The mixture A₃B₂ in a two-dimensional trap, with Coulomb forces

Three bosons A of mass 3 and two bosons B of mass 2 move in ℝ², each with p²/2m + ½mx² (ħ = ω = 1). A pair at distance r has V = 4.5/r for AA, V = 1.5/r for AB and V = 0.5/r for BB. E is the ground-state energy.

Bounds, including those on the pairs' levels, are rounded outwards (lower ones down, upper ones up). The gap and its percentage come from the printed numbers.

The total mass is 9 + 4 = 13. Post's identity makes H − 1 a sum of pair terms ½wp² + ½kr² + V, with k = mm′/13 and w = (m + m′)²/(13mm′). Bazley's projection certifies their levels.
pair | number | k | w | √(wk) | first order | level ≥
AA | 3 | 9/13 | 4/13 | 0.4615 | 0.4615 + 9.7686 | 4.0138
AB | 6 | 6/13 | 25/78 | 0.3846 | 0.3846 + 2.9124 | 1.8471
BB | 1 | 4/13 | 4/13 | 0.3077 | 0.3077 + 0.8862 | 0.8946
So E ≥ 1 + 3 × 4.0138 + 6 × 1.8471 + 0.8946 = 25.0186.

The internal kinetic energy of A₃ and B₂ can be reshared, since any normalized mix of pᵢ − P/N, pⱼ − P′/N′ and two species' relative momentum is conjugate to r, with P and P′ their total momenta. A share s from N bosons of total mass M gives like pairs w = 4s/M, and n unlike pairs √w = Σ√(s(N − 1)²/Mn) + √((M + M′)²/13MM′n). A gives 0.7 (was 9/13) to AA and 0.3 (was 4/13) to AB; B gives 0.71 (was 9/13) to AB and 0.29 (was 4/13) to BB (0.54 s to optimize).
pair | w, rounded down | √(wk) | first order | level ≥
AA | 0.7 × 4/9 ≥ 0.31111 | 0.4641 | 0.4641 + 9.7417 | 4.0160
AB | [√(0.3 × 2/27) + √(0.71 × 1/24) + √(13/216)]² ≥ 0.32080 | 0.3848 | 0.3848 + 2.9118 | 1.8472
BB | 0.29 × 1 ≥ 0.29000 | 0.2987 | 0.2987 + 0.8994 | 0.8875
Now E ≥ 1 + 3 × 4.0160 + 6 × 1.8472 + 0.8875 = 25.0187.

From above take exp(−½Σar²), with a = 0.035 for AA, 0.15 for AB and 0.18 for BB. A pair has ⟨r²⟩ = R and ⟨1/r⟩ = √(π/R), where R is its resistance in a network of conductances a. Modes within A have stiffness 3 × 0.035 + 2 × 0.15 = 0.405 and within B have stiffness 3 × 0.15 + 2 × 0.18 = 0.81. Energies are rounded up.
pair | R | (1/2)a(1/m + 1/m′) | (1/2)kR | ⟨V⟩ | all such pairs
AA | 2/0.405 ≈ 4.9383 | 0.0117 | 1.7095 | 3.5893 | 15.9315
AB | (2/3)/0.405 + (1/2)/0.81 + 1/0.9000 ≈ 3.3745 | 0.0625 | 0.7788 | 1.4474 | 13.7322
BB | 2/0.81 ≈ 2.4691 | 0.0900 | 0.3799 | 0.5640 | 1.0339
With the centre of mass, E ≤ 31.6976.

So 25.0187 ≤ E ≤ 31.6976. The gap 6.6789 is 33% of the trial state's Σ|⟨V⟩| = 20.0, and resharing gained little. Gaussians of the unrounded widths overshoot the reshared levels by totals of 3.9429 for AA, 2.5592 for AB and 0.1151 for BB, leaving 0.0617 for the trial state's extra kinetic energy and rounding.

Scaling every V gives:
V for AB | A's share to AB | Post | reshared | upper
0.3/r | 0.29 | 11.338 | 11.339 | 12.538
6/r | 0.31 | 56.362 | 56.362 | 77.253